Bosons with attraction between neighbours on the chain of linked squares at filling 1

Each site of the infinite chain of linked squares (rings ABAB, each joined to the next by a link between A sites) holds any number of bosons, n = b†b. An A site (1/2 of all) has 2 ring bonds and 1 link bond, and a B site has 2 ring bonds.
H = −Σ_ring K_ij − ½ Σ_link K_ij − 2 Σ_ring n_i n_j − Σ_link n_i n_j + Σ u_i, with K_ij = b_i†b_j + h.c. and u = 10n(n − 1).
Bound e, the lowest energy per site at mean density ⟨n⟩ = 1.

Bounds and percentage ranges are rounded outwards (lower ends down, upper ends up). Gaps and other percentages come from the printed numbers.

Anderson's bound writes H as a sum of overlapping cluster Hamiltonians h, each at least its lowest level. A chemical potential handles the density: replacing u by v = u − n shifts e by −1. Each h conserves N = Σ n, so small N can be diagonalized (levels at or near the minimum are rounded down, to certified floors). For the tail of large N, h is bounded by a sum of one-site floors, since ±K_ij ≤ n_i + n_j, and 2n_i n_j ≤ n_i² + n_j².
A ring bond, from A to B, has h = −K₁₂ − 2n₁n₂ + 0.4v₁ + ½v₂. On |0, 2⟩, |1, 1⟩, |2, 0⟩ it is [9, −√2, 0; −√2, −2.9, −√2; 0, −√2, 7.2]. For N = 0…2 the lowest levels are 0, −1.4512, −3.25452. For whole n the floor is 3n² − 5.4n ≥ 5n − 8.8 on A and 4n² − 6.5n ≥ 5n − 7.5 on B, so h ≥ 5N − 16.3, which is at least −1.3 from N = 3 on.
A link bond has h = −½K₁₂ − n₁n₂ + 0.2(v₁ + v₂). On |1, 1⟩, |2, 0⟩ (symmetrized) it is [−1.4, −1; −1, 3.6]. For N = 0…2 the lowest levels are 0, −0.7, −1.59259. For whole n the floor is 1.5n² − 2.7n ≥ 2n − 3.4 on each end, so h ≥ 2N − 6.8, which is at least −0.8 from N = 3 on.
So e ≥ 1 − 3.25452 + 1/4 × (−1.59259) ≥ −2.6527.

Trial states bound e from above. The best Gutzwiller product of one-site states that was found has n = 1. On-site energy 0, neighbours' interaction −2.25 and hopping 0 give e ≤ −2.2500. Products of clusters of 2 sites, holding 1/2 of the ring bonds, give −2.3403. A pair gas starts from n = 1 everywhere, with energy −2.25. Exciting a bond to (|2, 0⟩ + |0, 2⟩)/√2 costs Δ = 22 and 21, with matrix element τ = 2 and 1 on ring and link bonds. Let ψ be the square root of a distribution that excites disjoint bonds with weight y² each, y = 0.089 and 0.046. As ψ ≥ 0 and no off-diagonal element of H is positive, other hops can be dropped, and a bond that is excited with probability w adds at most w(Δ − 2τ/y). The monomer–dimer recursion gives w ≥ 0.007721 and 0.002046. With 1 and 1/4 bonds per site that adds at most −0.1886, so e ≤ −2.4386. Matrix-product states of bond dimension 2, 4, 8 and 12 give −2.3461, −2.4352, −2.4478 and −2.4479.

In the table, a cluster's bonds first have equal weights within a class, each with its share of its ends. Then each u, n, K_ij and n_i n_j gets its own weight. The chemical potential is optimized for every entry. Sectors up to the listed N (lower for a row's smaller clusters) are certified one by one, on symmetric states, which hold the lowest level by Perron–Frobenius. A star is all the bonds at one site. A double star is a bond and every bond that touches it. 'With all neighbours' adds every adjacent site, and all bonds among them. A ball of radius 2 has the sites within two steps of one, and their bonds. An asterisk means that the tail's floor is reached, so a higher N could do better. Gaps from the reweighted bounds to −2.4479 are relative to T = 0.406, the size of the hopping energy in the matrix-product state.
clusters | sites | N ≤ | states in the largest sector | e ≥ (equal) | e ≥ (reweighted) | gap | seconds
bonds | 2, 2 | 24 | 25 | −2.6527 | −2.6502 | 50% | 0.2
stars | 4, 3 | 16 | 525 | −2.5150 | −2.4771 | 7.2% | 2
4-rings + link bonds | 4, 2 | 8 | 55 | −2.5054 | −2.5017 | 13% | 0.2
double stars | 5, 6 | 17 | 4158 | −2.4980 | −2.4553* | 1.8% | 4
bonds with all neighbours | 5, 6 | 17 | 4158 | −2.4823 | −2.4521* | 1.0% | 3
4-rings with all neighbours | 6 | 23 | 27118 | −2.4583 | −2.4519* | 0.99% | 19
balls of radius 2 | 7, 6 | 19 | 56771 | −2.4684 | −2.4505* | 0.64% | 51

For the balls of radius 2, leaving the weights of n, of u or of the bonds unoptimized gives −2.4532, −2.4653 or −2.4583. With all weights free, also making equivalent sites agree on every P(n) up to n = 4 is inconclusive, as that search ended with a weaker bound. Thus −2.4505 ≤ e ≤ −2.4479, and the Gutzwiller bound is too high by 48% to 50% of T.

With the hopping scaled by s, using reweighted bonds with all neighbours:
s | e ≥ | Gutzwiller e ≤ | its largest |⟨b⟩|
1/4 | −2.2623 | −2.2500 | 0
1/2 | −2.2992 | −2.2500 | 0
3/4 | −2.3619 (limited by the tail) | −2.2500 | 0
5/4 | −2.5712 (limited by the tail) | −2.2500 | 0
3/2 | −2.7222 (limited by the tail) | −2.2500 | 0
2 | −3.1260 (limited by the tail) | −2.4740 | 0.63
As e is concave in s, the true hopping energy at s = 1 is at least (−2.5712 + 2.4479)/0.25 = −0.4932 and at most (−2.4479 + 2.3619)/0.25 = −0.344.